Free energy of the three-level solid-on-solid model on the diamond lattice

The infinite diamond lattice has sites A and B in each cell (x,y,z). The bonds are A–B, A–B(−1,0,0), A–B(0,−1,0), A–B(0,0,−1) and their translates, where a bare letter means cell 0. Each site has a height h = 0 to 2, with steps gᵢⱼ = |hᵢ − hⱼ|, and eᵢ is 1 at either wall (h = 0 or 2) and 0 between them. The Boltzmann weight has a factor (3/5)^gᵢⱼ for each bond and (4/3)^eᵢ for each site. Z sums these weights on a box of N sites with free boundaries. Bound p = lim (ln Z)/N, which is −βf per site.

Bounds are rounded outwards (lower ones down, upper ones up), and the gaps between them come from the printed numbers.

Give the states 0, 1, 2 independent probabilities (19/25, 1/5, 1/25) on every site. By Gibbs–Bogoliubov, p is at least any state's entropy plus its mean log weight, here 0.6592 + 0.8832 ln(3/5) + (4/5) ln(4/3), so p ≥ 0.4381.

Order the sites by z, then y, then x, then letter, and write the weight as a product of one factor W per site, which depends on that site and on a few earlier ones, its shield. Summing over the last site turns its W into a number R(shield), and so on backwards, so each site multiplies Z by between min R and max R. Moving a positive factor from some sites in one W to their translates in another leaves p unchanged, and can make R more even. Each site is numbered 0, and its shield 1, 2, … is the first k of its list, but always includes those before the semicolon, with which it interacts.
A: B(−1,0,0), B(0,−1,0), B(0,0,−1); B(1,−1,0), B(0,1,−1), B(1,0,−1), B(1,1,−1), B(2,−1,0)
B: A; B(1,−1,0), B(0,1,−1), B(1,0,−1), B(−1,0,0), B(1,1,−1), B(2,−1,0), B(0,2,−1)
Shield states are listed up to reflecting the heights.

With nothing moved, only the sites that interact with site 0 matter.
A: W = (3/5)^(g₀₁ + g₀₂ + g₀₃) · (4/3)^e₀, so R(000) = 1.3333 + 0.2160 + 0.0622 ≈ 1.612, R(001) = R(010) = R(100) = 0.800 + 0.360 + 0.104 = 1.264, R(002) = R(020) = R(022) = 0.4800 + 0.2160 + 0.1728 = 0.8688, R(011) = R(101) = R(110) = 0.480 + 0.600 + 0.173 = 1.253, R(012) = R(021) = R(102) = 2×0.2880 + 0.3600 = 0.9360, R(111) = 2×0.288 + 1 = 1.576.
B: W = (3/5)^g₀₁ · (4/3)^e₀, so R(0) = 4/3 + 3/5 + 12/25 = 181/75, R(1) = 2×4/5 + 1 = 13/5.
Hence, rounding outwards, 0.8688 × 181/75 ≤ e^(2p) ≤ 1.612 × 13/5, and 0.370 ≤ p ≤ 0.717.

At k = 1, move factors from 1 of B to 0 of A.
A: W = (3/5)^(g₀₁ + g₀₂ + g₀₃) · (4/3)^e₀ · (9/10)^e₀, so R(000) = 1.200 + 0.216 + 0.056 = 1.472, R(001) = R(010) = R(100) = 0.720 + 0.360 + 0.093 = 1.173, R(002) = R(020) = R(022) = 0.4320 + 0.2160 + 0.1555 = 0.8035, R(011) = R(101) = R(110) = 0.432 + 0.600 + 0.156 = 1.188, R(012) = R(021) = R(102) = 2×0.2592 + 0.3600 = 0.8784, R(111) = 2×0.259 + 1 = 1.518.
B: W = (3/5)^g₀₁ · (4/3)^e₀ · (10/9)^e₁, so R(0) = 40/27 + 2/3 + 8/15 = 362/135, R(1) = 2×4/5 + 1 = 13/5.
Hence, rounding outwards, 0.8035 × 13/5 ≤ e^(2p) ≤ 1.519 × 362/135, and 0.368 ≤ p ≤ 0.703.

At k = 3, move factors from 1 of A to 0 of B; 2 of A to 0 of B; 1 of B to 0 of A; 1,2 of A to 0,2 of B and 2,3 of A to 0,3 of B.
A: W = (3/5)^(g₀₁ + g₀₂ + g₀₃) · (4/3)^e₀ · (13/11)^e₁ · (11/10)^e₂ · (5/6)^e₀ · (7/6)^(g₁₂ + g₂₃), so R(000) = 1.793, R(001) = 1.688, R(002) = R(022) = 1.345, R(010) = 1.790, R(011) = 1.577, R(012) = 1.351, R(020) = 0.963 + 0.520 + 0.347 = 1.830, R(021) = 1.734, R(100) = 1.428, R(101) = 1.713, R(102) = 1.467, R(110) = 0.467 + 0.700 + 0.168 = 1.335, R(111) = 1.480.
B: W = (3/5)^g₀₁ · (4/3)^e₀ · (11/13)^e₀ · (10/11)^e₀ · (6/5)^e₁ · (6/7)^(g₀₂ + g₀₃), so R(000) = 1.231 + 0.529 + 0.239 = 1.999, R(001) = R(010) = 1.951, R(002) = R(020) = 1.759, R(011) = 1.950, R(012) = R(021) = 1.772, R(022) = 0.664 + 0.529 + 0.443 = 1.636, R(100) = 1.682, R(101) = R(110) = 1.772, R(102) = 1.639, R(111) = 1.904.
Hence, rounding outwards, 1.334 × 1.636 ≤ e^(2p) ≤ 1.831 × 1.999, and 0.390 ≤ p ≤ 0.649.

At k = 4, move factors from 1 of B to 0 of A; 1,2 of A to 0,2 of B; 1,3 of A to 0,4 of B and 2,3 of A to 0,3 of B.
A: W = (3/5)^(g₀₁ + g₀₂ + g₀₃) · (4/3)^e₀ · (14/15)^e₀ · (7/6)^(g₁₂ + g₁₃ + g₂₃). The 41 sums run from R(0000) = 1.2444 + 0.2160 + 0.0581 ≈ 1.519 to R(0120) = 2×0.498 + 0.667 = 1.663.
B: W = (3/5)^g₀₁ · (4/3)^e₀ · (15/14)^e₁ · (6/7)^(g₀₂ + g₀₃ + g₀₄). The 41 sums run from R(0222) = 0.567 + 0.405 + 0.514 = 1.486 to R(0000) = 1.4286 + 0.4048 + 0.2040 ≈ 2.037.
Hence, rounding outwards, 1.518 × 1.485 ≤ e^(2p) ≤ 1.663 × 2.038, and 0.406 ≤ p ≤ 0.611.

Next, arbitrary moved factors are optimized for each side separately, the lower one by a local search. The upper bound is then the Markov entropy decomposition, which replaces the entropy per site by that of a site given its shield. Gaps are relative to Δ = p − 0.3823, the gain over uniformly random states, which is 0.143 at the midpoint of the best bounds.
k | shield states | p ≥ | p ≤ | gap/Δ | time
1 | 16 | 0.460 | 0.687 | 159% | 0.2 s
2 | 19 | 0.467 | 0.616 | 104% | 0.2 s
3 | 28 | 0.474 | 0.612 | 97% | 0.2 s
4 | 82 | 0.495 | 0.558 | 44% | 0.4 s
5 | 244 | 0.498 | 0.556 | 41% | 0.6 s
6 | 730 | 0.505 | 0.544 | 27% | 2 s
7 | 2,188 | 0.506 | 0.544 | 27% | 7 s
8 | 6,562 | 0.506 | 0.544 | 27% | 45 s

Adding B(1,−1,0) for A and B(1,0,−1) for B at k = 4 divides the gap by 2.2. The Bethe approximation, 0.5170, is not excluded by the bounds. At k = 5, the upper bound is 0.717 with nothing moved, 0.687 with one-site factors and 0.556 with pairs, as with all factors.

The local distribution that attains the k = 8 upper bound has, uncertified, ⟨gᵢⱼ⟩ = 0.520 and ⟨eᵢ⟩ = 0.672, against 0.442 and 0.800 in the product state. With the weight (4/3)^(eᵢ) changed to w^(eᵢ), w = 8/9 gives p ≤ 0.321 and w = 2 gives p ≤ 0.854. As p is convex in ln w, with slope ⟨eᵢ⟩, chords to p ≥ 0.506 prove 0.45 ≤ ⟨eᵢ⟩ ≤ 0.86, averaged over sites.